Bosons at fillings 1/2, 1 and 10 of the lowest Landau level, with V₀ = 1, V₄ = 0.2 and V₆ = 0.2

Spinless bosons on the infinite plane are confined to the lowest Landau level, with ν particles per flux quantum. A pair with relative angular momentum m costs Vₘ, with V₀ = 1, V₄ = 0.2 and V₆ = 0.2, and all others zero. We bound e, the least energy per particle, in this projected model.

Bounds are rounded outwards: lower ones down, and upper ones (the trial states' energies) up. Gaps and percentages come from the printed numbers.

The guiding centres Rⱼ have a structure factor s = ⟨|Σⱼ exp(ik·Rⱼ)|²⟩/N ≥ 0, averaged over angles and without the mean density's peak. Write x = k² and [f] = ∫s f exp(−x/2) dx. A particle has on average aₘ = 2ν − 2(−1)ᵐ + [Lₘ] ≥ 0 partners of relative angular momentum m, with Laguerre's Lₘ(x). The statistics make aₘ = 0 for odd m. With U = L₀ + 0.2L₄ + 0.2L₆ = 7/5 − 2x + (21/10)x² − (4/5)x³ + (2/15)x⁴ − (1/100)x⁵ + (1/3600)x⁶, e = ½ΣVₘaₘ = 1.4ν − 1.4 + [U]/2. Since s ≥ 0, any W ≤ U has [W] ≤ [U]. A certificate is a W whose moment the constraints bound from below. Interval arithmetic proves each inequality for all x > 0.

ν = 1/2. No short certificate was found that gains much.

ν = 1.
W = −0.219L₁ + 0.038L₃ + 0.223L₄ + 0.01L₅ + 0.201L₆ + 0.001L₇ = 0.254 − 2.05x + 4.588x²/2 − 5.085x³/6 + 3.323x⁴/24 − 1.237x⁵/120 + 0.208x⁶/720 − 0.001x⁷/5040 ≤ U

x | 0.5 | 1 | 2 | 4 | 6.5 | 10 | 14
U | 0.833 | 0.824 | 1.231 | 0.831 | 0.354 | 2.511 | 25.23
W | −0.295 | −0.221 | 0.454 | 0.588 | 0.346 | 2.309 | 24.87

So [W] = 1.188 − 0.508ν + 0.223a₄ + 0.201a₆, and e ≥ 0.34.

ν = 10.
W = 0.04L₁ − 0.07L₃ − 0.11L₅ + 0.04L₆ = −0.1 + 0.48x − 0.71x²/2 + 0.37x³/6 + 0.05x⁴/24 − 0.13x⁵/120 + 0.04x⁶/720 ≤ U

x | 0.5 | 1 | 2 | 4 | 6.1 | 13.3
U | 0.833 | 0.824 | 1.231 | 0.831 | 0.219 | 12.06
W | 0.059 | 0.088 | −0.064 | −0.262 | 0.213 | 10.41

So [W] = 0.36 + 0.2ν + 0.04a₆, and e ≥ 12.6 + 1.18 = 13.78.

From above, a condensate with one vortex in each cell of area 2π has e = νΣU(G²) exp(−G²/2), over all reciprocal vectors. The triangular lattice's first shells, of six each, have G² = 4π/√3 times 1, 3 and 4, where U = 0.8332, 3313 and 36830. The table sums all shells, unrounded. Laughlin's 1/p state has aₘ = 0 for m < p, so its energy is at most the largest that the constraints then allow.

State | ν = 1/2 | ν = 1 | ν = 10
triangular vortex lattice | 1.009 | 2.02 | 20.17
square vortex lattice | 0.866 | 1.74 | 17.31
Laughlin fluid | 0.673 (1/2) | – | –
domains of Laughlin's 1/2 and a vortex lattice | – | 1.92 (lattice at ν = 5/4) | –

Optimized lower bounds follow, first from the pair constraints up to a given m, and last with one group of them left out.

Constraints | ν = 1/2 | ν = 1 | ν = 10 | Time
m ≤ 6 | 0 | 0.35 | 13.91 | 0.03 s
m ≤ 7 | 0 | 0.35 | 13.91 | 0.03 s
m ≤ 11 | 0 | 0.57 | 15.25 | 0.04 s
m ≤ 15 | 0 | 0.61 | 15.27 | 0.06 s
m ≤ 19 | 0 | 0.61 | 15.36 | 0.07 s
m ≤ 19 without the statistics' zeros | 0 | 0 | 12.59 | –
m ≤ 19 without aₘ ≥ 0 | −0.337 | 0.48 | 15.26 | –

With gaps relative to the best trial energy:
At ν = 1/2, 0 ≤ e ≤ 0.673 (100%); these constraints give only the trivial lower bound.
At ν = 1, 0.61 ≤ e ≤ 1.74 (65%).
At ν = 10, 15.36 ≤ e ≤ 17.31 (11%).

The first amplitudes at the relaxations' optima are uncertified, and 0 means under 0.0005. They're left out for ν = 1/2.

m | 0 | 2 | 4 | 6
ν = 1: aₘ with pair constraints | 0.77 | 6.82 | 2.27 | 0
in the best trial state | 2.36 | 5.65 | 2.26 | 3.24
ν = 10: aₘ with pair constraints | 22.55 | 52.68 | 40.92 | 0
in the best trial state | 23.61 | 56.53 | 22.56 | 32.42